An exciton in a square quantum well in a magnetic field

An electron and a hole with m_h/m_e = 1.5 lie between hard walls at z = 0 and 1.5. With p their relative momentum in the plane and r their distance, H = ½(p + A)² − 0.3∂²/∂z_e² − 0.2∂²/∂z_h² − 1/r, and A = 2.5(−y, x), in effective atomic units. In the continuum, enclose E, the lowest level with L_z = 0 that is even about the midplane, measured from (2/9)π² + 2.5.

Bounds are rounded outwards (lower ones down, upper ones up), with the costs Δ rounded down, and θ and the lowest K up. Percentages come from the printed bounds, and the one after “at most” is rounded up.

With ρ the distance in the plane, 1/r ≤ 1/ρ, and dropping the diamagnetic term gives the two-dimensional level n = 1/2, E ≥ −2 − 2.5, the last term being B(L_z − 1)/2.

Subband n is sin(nπz/1.5). The next six pairs of electron and hole subbands of even parity, (2, 2), (1, 3), (3, 1), (2, 4), (3, 3) and (1, 5), cost 3, 16/5, 24/5, 39/5, 8 and 48/5 times (2/9)π² more than the lowest, or at least Δ = 6.57, 7.01, 10.5, 17.1, 17.5 and 21. Hydrogen's ground state and the diamagnetic inequality give ⟨1/r⟩ ≤ √(2⟨K⟩) for the whole kinetic energy K. The ratio of that bound to K's excess over the threshold falls as K grows. So in the higher subbands it is greatest at their lowest K, about 11.3, where it's √22.6/6.57 ≤ θ = 0.73. So 0.27Δ is left after the attraction. Let V(ρ) be the elements of 1/r from the lowest subband, with V₁ the diagonal one. Keeping that subband alone, the planar well of depth V₁ bounds E from above. Completing a square with each higher subband's remaining cost gives the deeper well W = V₁ + ΣV²/(0.27Δ), which bounds it from below. The table shows three of the V. Its W sums five, unrounded, and charges the rest of the variance to the sixth Δ.
ρ | 1/ρ | V₁ | V to (2, 2) | V to (1, 3) | V to (3, 1) | variance of 1/r | W | 0.83/ρ − 0.41 + 3.125ρ²
0.06 | 16.7 | 5.35 | 2.1 | −1.1 | −1.1 | 18 | 11.1 | 13.4
0.08 | 12.5 | 4.79 | 1.8 | −0.93 | −0.93 | 11 | 8.47 | 9.99
0.1 | 10.0 | 4.36 | 1.5 | −0.80 | −0.80 | 7.1 | 6.89 | 7.92
0.2 | 5.00 | 3.09 | 0.81 | −0.44 | −0.44 | 1.5 | 3.71 | 3.87
0.3 | 3.33 | 2.42 | 0.49 | −0.27 | −0.27 | 0.47 | 2.64 | 2.64
0.4 | 2.50 | 1.99 | 0.32 | −0.18 | −0.18 | 0.19 | 2.08 | 2.17
0.6 | 1.67 | 1.46 | 0.15 | −0.087 | −0.087 | 0.041 | 1.48 | 2.10
0.9 | 1.11 | 1.03 | 0.064 | −0.037 | −0.037 | 0.0070 | 1.04 | 3.04
1 | 1.00 | 0.942 | 0.050 | −0.029 | −0.029 | 0.0042 | 0.944 | 3.55
The last column is proved to exceed W, so E ≥ −2.5 + 0.41 − 0.83²/(2·0.5²) ≥ −3.47. The mean squared separation along z is 2.25·(1/6 − 1/π²) ≈ 0.147, so far out V₁ ≈ 1/ρ − 0.0735/ρ³.

Fine staircases put V₁'s level between −1.986 and −1.970, so E ≤ −1.970. All the V² add up to the variance of 1/r in the lowest subband, so W's sum can stop after a few terms, with the remainder charged to the next Δ:
terms | next Δ | lower | gap/binding | seconds
0 | 6.57 | −3.361 | 71% | 0.4
1 | 7.01 | −3.263 | 66% | 0.4
2 | 10.5 | −2.872 | 46% | 0.4
3 | 17.1 | −2.645 | 34% | 0.4
5 | 21 | −2.597 | 32% | 0.4
So one subband misses at most 32% of the binding energy, which is taken at the upper bound. The staircases' own error is 2.6% of the last gap.

The one-subband state has ⟨ρ⟩ ≈ 0.486 and ⟨V₁⟩ ≈ 2.08, and ⟨V²⟩/Δ is 0.40/6.57 ≈ 0.061 for (2, 2), 0.11/7.01 ≈ 0.016 for (1, 3), 0.11/10.5 ≈ 0.010 for (3, 1), 0.044/17.1 ≈ 0.0026 for (2, 4) and 0.18/17.5 ≈ 0.010 for (3, 3) (uncertified).

Scaling the width, with each E measured from its own subband:
width | θ | lower | upper | gap/binding
0.45 | 0.2 | −2.7987 | −2.7663 | 1.2%
0.9 | 0.41 | −2.450 | −2.329 | 5.2%
1.2 | 0.56 | −2.383 | −2.129 | 12%
1.5 | 0.73 | −2.597 | −1.970 | 32%
1.8 | over 0.75 | not tried | – | –